A lower bound worked in full for isoxazole (C₃H₃NO), (4e, 4o)

The model geometry is planar Cs, with these bond lengths in Å: C1–C2 1.41; C1–C3 1.36; C2–N 1.30; N–O 1.35; C3–O 1.33; C1–H1 1.07; C2–H2 1.07; C3–H3 1.07. Angles: C3–C1–C2 103°, N–C2–C1 111°, H1–C1–C2 128°, H2–C2–C1 129°, H3–C3–C1 133°. H is the Coulomb Hamiltonian of 4 electrons in the 4 natural orbitals of a ¹A′ CASSCF/cc-pVDZ solution, with 16 inner orbitals (14 a′, 2 a″) kept full.

Orbitals (Cs labels; main atomic weights):
1 (a′): σ(C2–N); N 2p 52%, C2 2p 32%
2 (a″): π(C2–N); N 2p 55%, C2 2p 39%
3 (a″): π*(C2–N); C2 2p 46%, N 2p 39%
4 (a′): σ*(C2–N); C2 2p 32%, N 2p 26%, C2 2s 21%

With E_pq = Σ_σ a†_pσ a_qσ, and leaving out the constant energy of the nuclei and inner orbitals, H = Σ h_pq E_pq + ½ Σ (pq|rs)(E_pq E_rs − δ_qr E_ps). The integrals below, rounded to whole millihartrees (mEh), define this finite model, whose lower bounds say nothing about the continuum. Those not related to them by permutation symmetry are zero.
h₁₁ = −2627, h₂₂ = −1977, h₃₃ = −1630, h₄₄ = −1453, h₁₄ = 147, h₂₃ = −197
(11|11) = 768, (22|22) = 493, (33|33) = 533, (44|44) = 772, (11|22) = 546, (11|33) = 549, (11|44) = 743, (22|33) = 500, (22|44) = 554, (33|44) = 580
(12|12) = 46, (13|13) = 18, (14|14) = 181, (23|23) = 153, (24|24) = 31, (34|34) = 46
(11|14) = −58, (11|23) = 66, (12|13) = 3, (12|24) = −1, (12|34) = −41, (13|24) = −23, (13|34) = −2, (14|22) = −45, (14|23) = −130, (14|33) = −42, (14|44) = −54, (22|23) = 67, (23|33) = 63, (23|44) = 60, (24|34) = 1

Enclose its lowest singlet energy E by a trial state and a certificate short enough to check.

Energy bounds are rounded outwards (lower ones down, upper ones up), and floors on eigenvalues and the certificate's constant are rounded down. Gaps come from the printed energies.

The determinant Φ with occupations |2200⟩ has E₀ = 2h₁₁ + 2h₂₂ + (11|11) + (22|22) + 4(11|22) − 2(12|12) = −5855. These orthogonal functions have its spin:
E₃₂E₄₁Φ, with squared norm 4 and coupling to Φ −2(13|24) + 4(14|23) = −474
E₃₂²Φ/2, with coupling to Φ (23|23) = 153, lies −2h₂₂ + 2h₃₃ − (22|22) + (33|33) − 4(11|22) + 4(11|33) + 2(12|12) − 2(13|13) = 802 above it
E₄₁²Φ/2, with coupling to Φ (14|14) = 181
E₃₁²E₄₂²Φ/4, with coupling to Φ 0
On Φ and these, H − E₀ has the lower triangle [0; −474, 7614; 153, −438, 802; 181, −438, 0, 2414; 0, −474, 181, 153, 3222]. The coefficients 1, 0.05, −0.16, −0.07, 0.02 give E ≤ −5855 − 61.4772/1.0409 ≤ −5914.06. Full CI, which is numerically exact, gives E ≤ −5916.576, so the correlation energy E₀ − E is 61.576 mEh.

On 4 electrons, H is a sum over pairs of K = (h + h′)/3 + v, where h and h′ act on the pair's two electrons and v is their repulsion. A singlet has on average 3 singlet and 3 triplet pairs. Each costs at least K's lowest eigenvalue for its spin (the D condition). The normalized pair 11 has 2×(−2627)/3 + 768 = −983.3, and 12 has (−2627 − 1977)/3 + 546 ± 46. Here are K's blocks, as rounded lower triangles, each with a floor on its eigenvalues that was proved by exact elimination.
Singlet 11, 14, 22, 23, 33, 44: [−983.3; −12.7, −436.0; 46.0, −1.4, −825.0; 4.2, −64.0, 1.9, −549.3; 18.0, −2.8, 153.0, −3.8, −553.7; 181.0, −7.1, 31.0, 1.4, 46.0, −196.7] ≥ −1031.6
Singlet 12, 13, 24, 34: [−942.7; 3.3, −852.0; 3.0, −171.0, −558.3; −153.0, 5.0, −4.7, −401.7] ≥ −983.5
Triplet 12, 13, 24, 34: [−1034.7; −2.7, −888.0; −5.0, 89.0, −620.3; 107.0, −9.0, −6.7, −493.7] ≥ −1055.2
Triplet 14, 23: [−798.0; −18.0, −855.3] ≥ −860.6
So E ≥ −3×1031.6 − 3×1055.2 = −6260.4, a gap of 558% of the correlation energy.

Holes give the Q condition. The full shell has the Fock elements F₁₁ = −2627 + 768 + 2×546 − 46 + 2×549 − 18 + 2×743 − 181 = 1572, F₂₂ = −1977 + 493 + 2×546 − 46 + 2×500 − 153 + 2×554 − 31 = 1486, F₃₃ = −1630 + 533 + 2×549 − 18 + 2×500 − 153 + 2×580 − 46 = 1944, F₄₄ = −1453 + 772 + 2×743 − 181 + 2×554 − 31 + 2×580 − 46 = 2815, F₁₄ = −136 and F₂₃ = 181, and the energy tr(h + F) = 130. Its 4 holes have −F for h and the same repulsion, and form 3 singlet and 3 triplet pairs.
Singlet 11, 14, 22, 23, 33, 44: [−280.0; −17.9, −538.3; 46.0, −1.4, −497.7; 4.2, −64.0, 9.4, −490.3; 18.0, −2.8, 153.0, 3.8, −763.0; 181.0, −12.3, 31.0, 1.4, 46.0, −1104.7] ≥ −1147.3
Singlet 12, 13, 24, 34: [−427.3; 8.7, −605.0; −0.7, −171.0, −848.7; −153.0, 1.3, 0.7, −960.3] ≥ −1001.3
Triplet 12, 13, 24, 34: [−519.3; 2.7, −641.0; −1.3, 89.0, −910.7; 107.0, −5.3, −1.3, −1052.3] ≥ −1073.1
Triplet 14, 23: [−900.3; −18.0, −796.3] ≥ −903.4
So E ≥ 130 − 3×1147.3 − 3×1073.1 = −6531.2, a gap of 998%.

Subtracting squares first does better. Let γ_pq = ⟨E_pq⟩ and Γ_pq,rs = Σ_στ ⟨a†_pσ a†_qτ a_sτ a_rσ⟩ = Γ_qp,sr = Γ_rs,pq in a real state, so that ⟨H⟩ = Σ h_pq γ_pq + ½ Σ (pr|qs) Γ_pq,rs. ‖B‖² is ⟨B†B⟩ summed over any spin components, P†_pq = a†_p↑a†_q↓ + a†_q↑a†_p↓ (one term if p = q), T†_pq creates a normalized triplet pair, and σ_pq = a†_p σ a_q with Pauli's matrices.
s₁ = ‖T†₁₄ − 0.24T†₂₃‖² = 3.1728 − 1.5γ₁₁ − 0.0864γ₂₂ − 0.0864γ₃₃ − 1.5γ₄₄ + 0.5Γ₁₄,₁₄ − 0.5Γ₁₄,₄₁ + 0.0288Γ₂₃,₂₃ − 0.0288Γ₂₃,₃₂ − 0.24Γ₁₄,₂₃ + 0.24Γ₁₄,₃₂
s₂ = ‖E₁₄ − 0.39E₂₃ − 0.16E₃₂ + 0.11E₄₁‖² = 0.0121γ₁₁ + 0.0256γ₂₂ + 0.1521γ₃₃ + γ₄₄ + 1.0121Γ₁₄,₄₁ + 0.1777Γ₂₃,₃₂ + 0.22Γ₁₁,₄₄ − 0.4058Γ₁₂,₄₃ − 0.8152Γ₁₃,₄₂ + 0.1248Γ₂₂,₃₃
s₃ = ‖P†₁₁ + 0.75P†₂₂ + 0.13P†₃₃ + 0.09P†₄₄‖² = 1.5875 − γ₁₁ − 0.5625γ₂₂ − 0.0169γ₃₃ − 0.0081γ₄₄ + 0.5Γ₁₁,₁₁ + 0.28125Γ₂₂,₂₂ + 0.00845Γ₃₃,₃₃ + 0.00405Γ₄₄,₄₄ + 0.75Γ₁₁,₂₂ + 0.13Γ₁₁,₃₃ + 0.09Γ₁₁,₄₄ + 0.0975Γ₂₂,₃₃ + 0.0675Γ₂₂,₄₄ + 0.0117Γ₃₃,₄₄
s₄ = ‖σ₁₄ − 0.49σ₂₃ + 0.12σ₃₂ − 0.09σ₄₁‖² = 0.0243γ₁₁ + 0.0432γ₂₂ + 0.7203γ₃₃ + 3γ₄₄ − 2.0162Γ₁₄,₁₄ − 1.0081Γ₁₄,₄₁ − 0.509Γ₂₃,₂₃ − 0.2545Γ₂₃,₃₂ + 0.54Γ₁₁,₄₄ − 0.6564Γ₁₂,₃₄ − 0.3282Γ₁₂,₄₃ + 2.0032Γ₁₃,₂₄ + 1.0016Γ₁₃,₄₂ + 0.3528Γ₂₂,₃₃
s₅ = ‖E₁₂ − 0.85E₃₄ − 0.55E₄₃ + 0.5E₂₁‖² = 0.25γ₁₁ + γ₂₂ + 0.3025γ₃₃ + 0.7225γ₄₄ + 1.25Γ₁₂,₂₁ + 1.025Γ₃₄,₄₃ + Γ₁₁,₂₂ − 1.95Γ₁₃,₂₄ − 2.25Γ₁₄,₂₃ + 0.935Γ₃₃,₄₄
s₆ = ‖E₁₃ + 0.96E₂₄ + 0.74E₁₂ − 0.02E₄₂‖² = 0.548γ₂₂ + γ₃₃ + 0.9216γ₄₄ + 1.48γ₂₃ + 0.5476Γ₁₂,₂₁ + Γ₁₃,₃₁ + 0.922Γ₂₄,₄₂ − 0.0296Γ₁₂,₂₄ + 1.48Γ₁₂,₃₁ − 0.04Γ₁₂,₃₄ + 1.4208Γ₁₄,₂₂ + 1.92Γ₁₄,₃₂ − 0.0384Γ₂₂,₄₄
s₇ = ‖P†₁₁ − 0.08P†₁₄ + 0.07P†₄₄ + 0.02P†₂₃‖² = 1.0185 − 1.0064γ₁₁ − 0.0004γ₂₂ − 0.0004γ₃₃ − 0.0113γ₄₄ + 0.1712γ₁₄ + 0.5Γ₁₁,₁₁ + 0.0064Γ₁₄,₁₄ + 0.0064Γ₁₄,₄₁ + 0.0004Γ₂₃,₂₃ + 0.0004Γ₂₃,₃₂ + 0.00245Γ₄₄,₄₄ − 0.16Γ₁₁,₁₄ + 0.04Γ₁₁,₂₃ + 0.07Γ₁₁,₄₄ − 0.0032Γ₁₄,₂₃ − 0.0032Γ₁₄,₃₂ − 0.0112Γ₁₄,₄₄ + 0.0028Γ₂₃,₄₄
s₈ = ‖E₂₃ + 0.41E₁₄ + 0.12E₃₂ − 0.07E₄₁‖² = 0.0049γ₁₁ + 0.0144γ₂₂ + γ₃₃ + 0.1681γ₄₄ + 0.173Γ₁₄,₄₁ + 1.0144Γ₂₃,₃₂ − 0.0574Γ₁₁,₄₄ − 0.0416Γ₁₂,₄₃ + 0.8032Γ₁₃,₄₂ + 0.24Γ₂₂,₃₃
s₉ = ‖E₃₄ + 0.84E₁₂ − 0.62E₂₁ − 0.58E₄₃‖² = 0.3844γ₁₁ + 0.7056γ₂₂ + 0.3364γ₃₃ + γ₄₄ + 1.09Γ₁₂,₂₁ + 1.3364Γ₃₄,₄₃ − 1.0416Γ₁₁,₂₂ − 2.2144Γ₁₃,₂₄ + 2.3992Γ₁₄,₂₃ − 1.16Γ₃₃,₄₄
s₁₀ = ‖E₂₄ − 0.95E₁₃ + 0.03E₄₂ − 0.02E₁₂‖² = 0.0013γ₂₂ + 0.9025γ₃₃ + γ₄₄ + 0.038γ₂₃ + 0.0004Γ₁₂,₂₁ + 0.9025Γ₁₃,₃₁ + 1.0009Γ₂₄,₄₂ − 0.0012Γ₁₂,₂₄ + 0.038Γ₁₂,₃₁ − 0.057Γ₁₂,₃₄ − 0.04Γ₁₄,₂₂ − 1.9Γ₁₄,₃₂ + 0.06Γ₂₂,₄₄

In ⟨H⟩ − 194.1s₁ − 559.2s₂ − 85s₃ − 60.2s₄ − 40s₅ − 2s₆ − 166s₇ − 150.7s₈ − 57s₉ − 93s₁₀, these coefficients change:
constant: −3.1728×194.1 − 1.5875×85 − 1.0185×166 ≥ −919.85
γ₁₁: −2627 + 1.5×194.1 − 0.0121×559.2 + 85 − 0.0243×60.2 − 0.25×40 + 1.0064×166 − 0.0049×150.7 − 0.3844×57 ≈ −2124.67
γ₂₂: −1977 + 0.0864×194.1 − 0.0256×559.2 + 0.5625×85 − 0.0432×60.2 − 40 − 0.548×2 + 0.0004×166 − 0.0144×150.7 − 0.7056×57 − 0.0013×93 ≈ −2012.87
γ₃₃: −1630 + 0.0864×194.1 − 0.1521×559.2 + 0.0169×85 − 0.7203×60.2 − 0.3025×40 − 2 + 0.0004×166 − 150.7 − 0.3364×57 − 0.9025×93 ≈ −2008.05
γ₄₄: −1453 + 1.5×194.1 − 559.2 + 0.0081×85 − 3×60.2 − 0.7225×40 − 0.9216×2 + 0.0113×166 − 0.1681×150.7 − 57 − 93 ≈ −2105.16
γ₁₄: 294 − 0.1712×166 ≈ 265.58
γ₂₃: −394 − 1.48×2 − 0.038×93 ≈ −400.49
Γ₁₁,₁₁: 384 − 0.5×85 − 0.5×166 = 258.5
Γ₁₂,₂₁: 46 − 1.25×40 − 0.5476×2 − 1.09×57 − 0.0004×93 ≈ −67.26
Γ₁₃,₃₁: 18 − 2 − 0.9025×93 ≈ −67.93
Γ₁₄,₁₄: 743 − 0.5×194.1 + 2.0162×60.2 − 0.0064×166 ≈ 766.26
Γ₁₄,₄₁: 181 + 0.5×194.1 − 1.0121×559.2 + 1.0081×60.2 − 0.0064×166 − 0.173×150.7 ≈ −254.36
Γ₂₂,₂₂: 246.5 − 0.28125×85 ≈ 222.59
Γ₂₃,₂₃: 500 − 0.0288×194.1 + 0.509×60.2 − 0.0004×166 ≈ 524.99
Γ₂₃,₃₂: 153 + 0.0288×194.1 − 0.1777×559.2 + 0.2545×60.2 − 0.0004×166 − 1.0144×150.7 ≈ −78.4
Γ₂₄,₄₂: 31 − 0.922×2 − 1.0009×93 ≈ −63.93
Γ₃₃,₃₃: 266.5 − 0.00845×85 ≈ 265.78
Γ₃₄,₄₃: 46 − 1.025×40 − 1.3364×57 ≈ −71.17
Γ₄₄,₄₄: 386 − 0.00405×85 − 0.00245×166 ≈ 385.25
Γ₁₁,₁₄: −116 + 0.16×166 = −89.44
Γ₁₁,₂₂: 46 − 0.75×85 − 40 + 1.0416×57 ≈ 1.62
Γ₁₁,₂₃: 6 − 0.04×166 = −0.64
Γ₁₁,₃₃: 18 − 0.13×85 = 6.95
Γ₁₁,₄₄: 181 − 0.22×559.2 − 0.09×85 − 0.54×60.2 − 0.07×166 + 0.0574×150.7 ≈ 14.85
Γ₁₂,₂₄: −2 + 0.0296×2 + 0.0012×93 ≈ −1.83
Γ₁₂,₃₁: 6 − 1.48×2 − 0.038×93 ≈ −0.49
Γ₁₂,₃₄: −46 + 0.6564×60.2 + 0.04×2 + 0.057×93 ≈ −1.1
Γ₁₂,₄₃: −260 + 0.4058×559.2 + 0.3282×60.2 + 0.0416×150.7 ≈ −7.05
Γ₁₃,₂₄: −82 − 2.0032×60.2 + 1.95×40 + 2.2144×57 ≈ 1.63
Γ₁₃,₄₂: −260 + 0.8152×559.2 − 1.0016×60.2 − 0.8032×150.7 ≈ 14.52
Γ₁₄,₂₂: −2 − 1.4208×2 + 0.04×93 ≈ −1.12
Γ₁₄,₂₃: −82 + 0.24×194.1 + 2.25×40 + 0.0032×166 − 2.3992×57 ≈ −81.64
Γ₁₄,₃₂: −46 − 0.24×194.1 − 1.92×2 + 0.0032×166 + 1.9×93 ≈ 80.81
Γ₁₄,₄₄: −108 + 0.0112×166 ≈ −106.14
Γ₂₂,₃₃: 153 − 0.1248×559.2 − 0.0975×85 − 0.3528×60.2 − 0.24×150.7 ≈ 17.52
Γ₂₂,₄₄: 31 − 0.0675×85 + 0.0384×2 − 0.06×93 ≈ 19.76
Γ₂₃,₄₄: 2 − 0.0028×166 ≈ 1.54
Γ₃₃,₄₄: 46 − 0.0117×85 − 0.935×40 + 1.16×57 ≈ 73.73
Sharing each, unrounded, among its equal moments gives new integrals, and a new K.
Singlet 11, 14, 22, 23, 33, 44: [−899.44; −0.65, −898.04; 1.62, −0.79, −896.73; −0.45, −0.42, 0.35, −893.72; 6.95, −2.83, 17.52, −5.30, −807.14; 14.85, −12.45, 19.76, 1.09, 73.73, −632.94] ≥ −900.52
Singlet 12, 13, 24, 34: [−900.44; −1.00, −896.50; −1.65, 8.07, −882.61; −4.08, 0.26, −5.75, −862.25] ≥ −901.17
Triplet 12, 13, 24, 34: [−765.92; −0.50, −760.64; −0.18, −6.45, −754.75; 2.97, −4.26, −7.75, −719.90] ≥ −766.13
Triplet 14, 23: [−389.32; −81.22, −736.93] ≥ −754.98
So E ≥ −919.85 − 3×901.17 − 3×766.13 = −5921.75, a gap of 8.4%, and with the short trial state −5921.75 ≤ E ≤ −5914.06.

What each square buys, with the weights optimized afresh each time:
square | E ≥ with those up to it | E ≥ with all but it
s₁ | −6139 | −6058.3
s₂ | −6043.3 | −6062.3
s₃ | −5971.9 | −5928.4
s₄ | −5954.4 | −5937.3
s₅ | −5940.6 | −5940.1
s₆ | −5937.2 | −5922.0
s₇ | −5935.0 | −5931.7
s₈ | −5929.2 | −5929.7
s₉ | −5928.0 | −5928.6
s₁₀ | −5920.1 | −5928.0

A semidefinite program over all squares of aa, a†a† and a†a (DQG) certifies −5917.932 (a gap of 2.2%, in 0.02 s). Adding T1 and T2′, the sums of two squares of cubic operators whose three-electron terms cancel, gives −5916.611 (a gap of 0.057%, in 0.04 s).